# A lower bound from separate bonds, with squares for the couplings between them: 8 electrons in 6 orbitals of azomethane with its C4–H10 bond stretched to 2.30 Å

Azomethane (C₂H₆N₂, SMILES C/N=N/C, with its heavy atoms numbered from the left), with its C4–H10 bond stretched from 1.09 to 2.30 Å. Bond lengths in Å: N2–N3 1.24. We keep 8 electrons in 6 atom-centred combinations of RHF/6-31G* orbitals, and freeze the other 24. They are 1 = sp(N3), 2 = sp(N2), 3 = p(N2), 4 = p(N3), 5 = sp(C4→H10), 6 = s(H10). Only the Coulomb integrals (pp|qq) and the larger exchange integrals (pq|pq) are kept, and the mean field of the others is included in h. Off-diagonal elements of h that are smaller than 20 millihartree are dropped.

H = Σ h_pq E_pq + ½ Σ (pq|rs) (E_pq E_rs − δ_qr E_ps), where E_pq = a†_p↑ a_q↑ + a†_p↓ a_q↓. It is defined by these rounded integrals, in units of 5 millihartree, with h_pq = h_qp and (pq|rs) = (qp|rs) = (rs|pq). Any others are zero.
h11 = −666, h22 = −660, h33 = −624, h44 = −642, h55 = −458, h66 = −358, h12 = 15, h15 = 20, h16 = −5, h26 = −5, h34 = −36, h56 = −16
(11|11) = 158, (11|22) = 58, (11|33) = 66, (11|44) = 129, (11|55) = 57, (11|66) = 31, (22|22) = 156, (22|33) = 129, (22|44) = 66, (22|55) = 47, (22|66) = 39, (33|33) = 144, (33|44) = 75, (33|55) = 46, (33|66) = 35, (44|44) = 143, (44|55) = 61, (44|66) = 34, (55|55) = 124, (55|66) = 55, (66|66) = 124
(14|14) = 16, (23|23) = 16

Proved bounds are rounded outwards, the gaps between them come from the printed numbers, and a number after “at most” is rounded up. Means, estimates and other approximate numbers below are rounded one at a time, so a list of them can miss its exact total in the last digit, and one that shows as zero may just be small. The bounds and gains that are used to compare choices come from unrounded coefficients, so a proof with rounded ones can differ from them. Choices that are combined are tuned again together, so their gains do not simply add.

The aim is to bound the lowest energy E of 8 electrons from below, while solving nothing larger than two orbitals. Write E12 for E_pq with p = 1 and q = 2, n1 = E11, T12 = E12 + E21, d1 = n1 (n1 − 1)/2 for double occupation, and |X|² = X†X.

An exchange integral K = (pq|pq) contributes −½ K n_p n_q − 2K S_p·S_q + K P_pq to H, where S_p is the spin in orbital p and P_pq = (E_pq² + E_qp²)/2 moves a pair. Between fragments, count its first term as part of the Coulomb repulsion.

## Choosing the fragments

Keep together pairs of orbitals that form bonds in the Hartree–Fock state, and give each fragment the number of electrons that it has there, rounded:
A: orbital 1, with two electrons
B: orbital 2, with two electrons
C: orbitals 3 and 4, joined by h34 = −36, with two electrons
F: orbitals 5 and 6, joined by h56 = −16, with two electrons
Solving each bond in the mean field of the rest gives occupations near m = (2, 2, 1, 1, 1, 1). The potential that these put on each orbital from the other fragments is (391, 389, 455, 469, 315, 209). Measure each fragment's excess of electrons Q, and each bond's dipole D, from them:
QA = n1 − 2, QB = n2 − 2, QC = n3 + n4 − 2, QF = n5 + n6 − 2
DC = (n3 − n4)/2, DF = (n5 − n6)/2

Then, with the mean field's double counting as the constant,
H = −1504 + HA + HB + HC + HF + W + 15 T12 + 20 T15 − 5 T16 − 5 T26 − 32 S1·S4 + 16 P14 − 32 S2·S3 + 16 P23
HA = −275 n1 + 158 d1
HB = −271 n2 + 156 d2
HC = −169 n3 − 173 n4 + 144 d3 + 143 d4 + 75 n3 n4 − 36 T34
HF = −143 n5 − 149 n6 + 124 d5 + 124 d6 + 55 n5 n6 − 16 T56
W = 58 QA QB + 93.5 QA QC + 44 QA QF − 55 QA DC + 26 QA DF + 93.5 QB QC + 43 QB QF + 55 QB DC + 8 QB DF + 44 QC QF + 19 QC DF − 7 QF DC − 16 DC DF

## A trial state

Each bond's lowest singlet comes from a 3 × 3 matrix. With the electrons created in the order of their orbitals, up before down, the fragments' states are close to
φA = |2⟩, with ⟨HA⟩ ≈ −392.00
φB = |2⟩, with ⟨HB⟩ ≈ −386.00
φC = 30|20⟩ + 50|↑↓⟩ − 50|↓↑⟩ + 33|02⟩, with ⟨HC⟩ ≈ −312.53 and ⟨DC²⟩ ≈ 0.28
φF = 18|20⟩ + 50|↑↓⟩ − 50|↓↑⟩ + 21|02⟩, with ⟨HF⟩ ≈ −249.61 and ⟨DF²⟩ ≈ 0.13
From the unrounded means, their product Φ has an energy of about −2844.15. Mixing in a little of what the couplings do to it, in amounts that are tuned numerically with the whole of H, gives
ψ = (1 + 0.05 DC DF − 0.19 E51 − 0.03 E52 + 0.05 E61 + 0.05 E62) Φ
and summing exactly over its determinants shows that E ≤ −2850.18.

## A first bound

Each T lies between −2 and 2, so the hops between fragments contribute at least −90. Each P_pq − 2 S_p·S_q is at least −1, as its two parts act on different occupations, so the exchange contributes at least −32. W has only cross terms, and since 2xy ≥ −x² − y², it becomes a sum of squares once enough of each Q² and D² is added. What is added is subtracted from that fragment's Hamiltonian. The amounts are tuned numerically. A Q² costs nothing so long as the fragment still prefers its own number of electrons, but a D² costs its mean value, so the tuning keeps those small.

Completing squares exactly, with the last Q eliminated, confirms that
W + 99 QA² + 97.5 QB² + 53.5 QC² + 24 QF² + 26 DC² + 11.2 DF² ≥ 0.
Subtract from each fragment's Hamiltonian all the terms that were added for it to complete squares, and also μQ, with μ = 3, which changes nothing as the Q add up to zero. Its lowest levels with each number of electrons, rounded down, are then these.

| fragment | 0 | 1 | 2 | 3 | 4 |
| --- | --- | --- | --- | --- | --- |
| A | −390.00 | −371.00 | −392.00 | none | none |
| B | −384.00 | −365.50 | −386.00 | none | none |
| C | −208.00 | −264.06 | −320.90 | −318.59 | −317.00 |
| F | −90.00 | −186.08 | −251.31 | −250.08 | −218.00 |

Adding the lowest of each gives E ≥ −1504 − 90 − 32 − 392 − 386 − 320.9 − 251.31 = −2976.21.

The lower bound is at most 126.03 below the upper bound. Evaluating each nonnegative part in ψ shows where that slack lies.

| part | slack |
| --- | --- |
| the bound on the hops | 78.61 |
| the bound on the exchange | 32.00 |
| the quadratic form | 12.86 |
| fragment A, above its lowest level | 1.04 |
| fragment B, above its lowest level | 0.10 |
| fragment C, above its lowest level | 0.98 |
| fragment F, above its lowest level | 0.43 |
| rounding of the total and of the rows above | 0.01 |

## What to improve

The couplings lower the energy from Φ to ψ by only about 6.03, as they act at second order, while this bound pays for them at first order. The cure is to use squares whose large part gives zero on Φ.

For the hops, it may help to use each bond's bonding and antibonding orbitals, which are nearly full and nearly empty unless the bond is stretched. Name them after the bond, with a star for antibonding. Before normalizing, simple ones are
C = (1, 1) and C* = (1, −1) on orbitals 3 and 4, with ⟨nC*⟩ ≈ 0.10 in φC
F = (1, 1) and F* = (1, −1) on orbitals 5 and 6, with ⟨nF*⟩ ≈ 0.32 in φF
Between the normalized orbitals, the hops are
15 T(1, 2) + (15/√2) T(1, F) + (25/√2) T(1, F*) − (5/√2) T(2, F) + (5/√2) T(2, F*)

With the best coefficients, better squares would gain this much (computed, not proved).

| better squares for | gain |
| --- | --- |
| the hops as they stand | 72.47 |
| the hops in terms of bonding and antibonding orbitals | 70.38 |
| the exchange | 28.38 |
| the dipoles | 9.50 |

Combined with the exchange and the dipoles, the two ways of treating the hops would gain about 113.33 and 110.44 in all, when tuned together. Treat the hops as they stand, the exchange and the dipoles.

Besides rounding, two things can make a proof fall short: its tuning leaves safety margins, and it doesn't split a coupling between two fragments if either unrounded part would be under a fifth of it.

## Squares for the charge transfer

Let [Q > 0] and [Q < 0] project on too many and too few electrons in the fragment of orbital p. Removing an electron from p either starts from Q > 0 or ends at Q < 0, so, summing over spin,
|α a_p [Q > 0] + τ a_q|²/α + |α′ a_p† [Q < 0] − τ a_q†|²/α′ = τ T_pq + α n_p [Q > 0] + (τ²/α) n_q + α′ (2 − n_p) [Q < 0] + (τ²/α′)(2 − n_q).
The terms with α and α′ act only on ionized fragments, whose levels have room to come down. A hop's coefficient can be split into a part τ for each of its ends, to use the room in both fragments. With tuned values, and rounding up,
8 T12 + 5.43(2 − n1) [QA < 0] + 11.8(2 − n2) ≥ 0
7 T12 + 10.4(2 − n2) [QB < 0] + 4.72(2 − n1) ≥ 0
15 T15 + 26.6(2 − n1) [QA < 0] + 8.46(2 − n5) ≥ 0
5 T15 + 18 n5 [QF > 0] + 1.39 n1 + 40(2 − n5) [QF < 0] + 0.63(2 − n1) ≥ 0
−5 T16 + 8.25(2 − n1) [QA < 0] + 3.04(2 − n6) ≥ 0
−5 T26 + 12(2 − n2) [QB < 0] + 2.09(2 − n6) ≥ 0

## Squares for the exchange

The spin S_p of one orbital in a bond turns the bond's singlet into its triplet. So does the anti-Hermitian spin current S_pq − S_qp, where S_pq = ½ a_p† σ a_q with σ the Pauli matrices. A combination Y of the two annihilates the singlet if, apart from its sign, the current's coefficient is the covalent amplitude divided by the sum of the ionic ones. Rounding that gives
Y3 = S3 − 0.79(S34 − S43)
Y4 = S4 + 0.79(S34 − S43)

The spin of a filled or empty orbital gives zero on Φ as it is, so there Y_p = S_p. For a spin S_r in another fragment, summing over components, |α Y_p + ½ τ S_r|²/α = τ S_p·S_r + α |Y_p|² + (τ²/4α) S_r², and α can grow until an excited level of p's fragment comes down to its ground state. With tuned values, and rounding up,
−32 S1·S4 + 16.9|Y4|² + 15.15 S1² ≥ 0
−32 S2·S3 + 10.54|Y3|² + 24.3 S2² ≥ 0

Removing a pair from orbital p, with b_p = a_p↓ a_p↑, either starts from Q > 0 in its fragment or ends at Q < −1. With brackets for the projectors on these, and e_p = 1 − n_p + d_p for an empty orbital, the squares |α b_p [Q > 0] + τ b_q|²/α + |α′ b_p† [Q < −1] + τ b_q†|²/α′ give, after rounding up,
16 P14 + 53.3 e1 [QA < −1] + 4.81 e4 ≥ 0
16 P23 + 63.7 e2 [QB < −1] + 4.02 e3 ≥ 0

## Squares for the dispersion

Give half of each product of two dipoles to each of its bonds. The terms of W with a dipole are then Σ D V, where the fields are
VC = −55 QA + 55 QB − 7 QF − 8 DF
VF = 26 QA + 8 QB + 19 QC − 8 DC
D doesn't vanish on a bond's state φ, but the anti-Hermitian current E_pq − E_qp excites φ in nearly the same way. So R = D + y (E_pq − E_qp) nearly annihilates it, when y minimizes the length of Rφ:
RC = DC − 0.31(E34 − E43), with ⟨|RC|²⟩ ≈ 0.001 in φC
RF = DF − 0.19(E56 − E65), with ⟨|RF|²⟩ ≈ 0.001 in φF
The current drops out of the cross term of the square w |R + V/2w|² = w |R|² + D V + V²/4w, because it commutes with V. That replaces D V by −V²/4w, a polarization energy, and subtracts w |R|² from the bond's Hamiltonian. So w can grow until that brings one of the bond's other levels down to φ. Tuning all the coefficients together gives w = 52.6 for C and w = 39.2 for F. What is left of W is its terms with two Q, which we call W′.

## The improved bound

Completing squares exactly, with the last Q eliminated, confirms that
W′ − VC²/210.4 − VF²/156.8 + 62.9 QA² + 63.7 QB² + 47.5 QC² + 0.9 QF² + 1.1 DC² + 2.7 DF² ≥ 0.
Subtract from each fragment's Hamiltonian all the terms that were added for it to complete squares, and also μQ, with μ = 2, which changes nothing as the Q add up to zero. Its lowest levels with each number of electrons, rounded down, are then these.

| fragment | 0 | 1 | 2 | 3 | 4 |
| --- | --- | --- | --- | --- | --- |
| A | −392.16 | −394.29 | −394.78 | none | none |
| B | −382.90 | −385.13 | −386.00 | none | none |
| C | −194.83 | −267.80 | −315.00 | −314.06 | −291.00 |
| F | −106.78 | −263.29 | −263.96 | −262.18 | −159.60 |

Adding the lowest of each gives E ≥ −1504 − 394.78 − 386 − 315 − 263.96 = −2863.74.

The lower bound is at most 13.56 below the upper bound. Evaluating each nonnegative part in ψ shows where that slack lies.

| part | slack |
| --- | --- |
| the squares for T12 | 0.17 |
| the squares for T15 | 5.40 |
| the squares for T16 | 1.66 |
| the squares for T26 | 1.42 |
| the squares for S1·S4 | 0.56 |
| the squares for P14 | 0.62 |
| the squares for S2·S3 | 0.09 |
| the squares for P23 | 0.63 |
| the square with RC | 0.61 |
| the square with RF | 0.31 |
| the quadratic form | 0.82 |
| fragment A, above its lowest level | 0.02 |
| fragment B, above its lowest level | 0.00 |
| fragment C, above its lowest level | 0.86 |
| fragment F, above its lowest level | 0.39 |

## Result

So −2863.74 ≤ E ≤ −2850.18 is proved for this Hamiltonian. The window is 13.56 wide (about 68 millihartree). Diagonalizing in floating point gives E ≈ −2850.93, which isn't part of the proof.